Entropy of multiple bonds with restricted valence on the square lattice

Each edge of the infinite square lattice has a bond order from 0 to 2, and the four orders at a vertex must sum to 0 or 5. All such assignments have weight 1. Bound κ = lim Z^(1/N), where Z sums these weights on a rectangle of N vertices, with the outgoing edges free. The entropy per vertex is ln κ.

Bounds are rounded outwards (lower ones down, upper ones up), and the gaps between them come from the printed numbers.

Let λₙ and μₙ be the growth factors of Z per row on an open strip and on a cylinder, with rows of n vertices. Building Z column by column instead uses a matrix S that is symmetric, because the weights are mirror symmetric. Rayleigh's principle for S, with half of a strip as trial vector, gives κ^(n−m) ≥ λₙ/λₘ for even m < n, and tr Sⁿ gives κⁿ ≤ μₙ for even n (Calkin–Wilf).

Each growth factor is the top eigenvalue of a transfer matrix T, in which a row stands for the n edges that lead to the next. Rows equivalent under spatial symmetry form one class. Entry (i, j) sums the weights of all rows of class j that can follow one of class i. Rows that are forbidden, or that nothing can follow, are left out.

With no vertices a row is one free edge, so λ₀ = 3.
Strip of 1, on 0, 1, 2: T = [1 1 2; 1 2 3; 2 3 2] has the characteristic factor x³ − 5x² − 6x + 3, so λ₁ ≈ 5.9269.
Strip of 2, on 00, 01, 02, 11, 12, 22: T = [1 0 0 1 2 2; 0 1 2 1 3 2; 0 2 3 1 2 1; 1 2 2 2 4 3; 1 3 2 2 4 2; 2 4 2 3 4 2] maps (20, 28, 25, 43, 41, 49) to (243, 342, 305, 523, 502, 593), so 593/49 ≤ λ₂ ≤ 502/41. Numerically, λ₂ ≈ 12.186.
Cylinder of 2, joined both ways round, on 00, 01, 02, 11, 12, 22: T = [1 0 0 1 0 2; 0 1 0 0 2 0; 0 0 2 0 0 0; 1 0 0 2 0 3; 0 2 0 0 3 0; 2 0 0 3 0 2] has the characteristic factor x³ − 5x² − 6x + 3, so μ₂ ≈ 5.9269.
Strip of 3, on 000, 001, 002, 010, 011, 012, 020, 021, 022, 101, 102, 111, 112, 121, 122, 202, 212, 222: T = [1 0 0 0 0 0 0 0 0 0 0 1 2 0 2 0 1 2; 0 0 1 0 1 1 0 0 1 0 0 1 2 1 3 0 1 2; 0 1 1 0 1 1 0 1 2 0 0 1 1 1 3 0 0 1; 0 0 0 0 0 0 0 2 2 1 2 0 2 0 0 1 2 1; 0 1 1 0 0 1 1 1 1 1 2 1 3 0 2 1 2 2; 0 1 1 0 1 2 1 1 1 1 1 1 3 1 3 0 1 2; 0 0 0 0 2 2 0 0 2 0 2 0 0 0 0 2 1 0; 0 0 1 1 1 1 0 1 1 1 3 0 2 0 0 2 2 1; 0 1 2 1 1 1 1 1 1 1 3 1 3 0 1 1 2 1; 0 0 0 1 2 2 0 2 2 0 0 1 2 2 4 1 1 2; 0 0 0 1 2 1 1 3 3 0 1 1 1 2 3 1 0 1; 1 2 2 0 2 2 0 0 2 1 2 2 4 1 4 1 2 3; 1 2 1 1 3 3 0 2 3 1 1 2 3 2 5 0 1 2; 0 2 2 0 0 2 0 0 0 2 4 1 4 0 2 2 3 2; 1 3 3 0 2 3 0 0 1 2 3 2 5 1 3 1 2 2; 0 0 0 1 2 0 2 4 2 1 2 1 0 2 2 1 0 0; 1 2 0 2 4 2 1 4 4 1 0 2 2 3 4 0 0 1; 2 4 2 1 4 4 0 2 2 2 2 3 4 2 4 0 1 2] maps (11, 16, 14, 12, 20, 21, 9, 15, 20, 22, 19, 31, 32, 26, 33, 16, 29, 38) to (277, 400, 352, 306, 498, 534, 221, 373, 492, 564, 474, 789, 803, 642, 822, 395, 734, 952), so 221/9 ≤ λ₃ ≤ 564/22. Numerically, λ₃ ≈ 25.059.
Cylinder of 3, on 000, 001, 002, 011, 012, 022, 111, 112, 122, 222: T = [1 0 0 0 0 0 1 0 3 0; 0 0 0 1 0 1 0 2 0 1; 0 0 0 0 2 0 0 0 1 0; 0 1 0 0 2 1 1 0 3 0; 0 0 1 1 1 1 0 2 0 1; 0 1 0 1 2 1 1 0 2 0; 1 0 0 3 0 3 0 3 0 1; 0 2 0 0 4 0 1 0 3 0; 1 0 1 3 0 2 0 3 0 1; 0 3 0 0 6 0 1 0 3 0] maps (10, 10, 5, 15, 12, 14, 20, 17, 19, 21) to (87, 84, 43, 125, 101, 121, 169, 145, 160, 179), so 125/15 ≤ μ₃ ≤ 87/10. Numerically, μ₃ ≈ 8.4689.

Each eigenvalue lies between a Rayleigh quotient and the largest ratio (Tv)ᵢ/vᵢ of a positive vector (Collatz–Wielandt), and what follows uses those enclosures unrounded, or the exact values. The table skips some odd n, takes the best m, and gives the least gap so far in ln κ over the entropy, Δ ≈ 0.73 per vertex.
n | m | κ ≥ | κ ≤ | gap/Δ | time
1 | 0 | 1.9756 | – | – | <0.01 s
2 | 0 | 2.0154 | 2.4346 | 26% | <0.01 s
3 | 2 | 2.0563 | – | 23% | <0.01 s
4 | 2 | 2.0594 | 2.1454 | 5.6% | <0.01 s
5 | 4 | 2.0645 | – | 5.3% | <0.01 s
6 | 4 | 2.0653 | 2.1013 | 2.4% | 0.01 s
8 | 6 | 2.0673 | 2.0872 | 1.3% | 0.1 s
10 | 8 | 2.0682 | 2.0808 | 0.83% | 1 s
12 | 10 | 2.0688 | 2.0775 | 0.57% | 12 s

Parity matters here: μ₃^(1/3) = 2.038 is below κ.

Altogether 0.7269 ≤ ln κ ≤ 0.7312. With activities exp(∓0.2/2) for state 2, μ₁₂ gives κ ≤ 1.9148 and κ ≤ 2.2565. By convexity, with κ ≥ 2.0688, its share ρ of the edges obeys 0.386 ≤ ρ ≤ 0.435.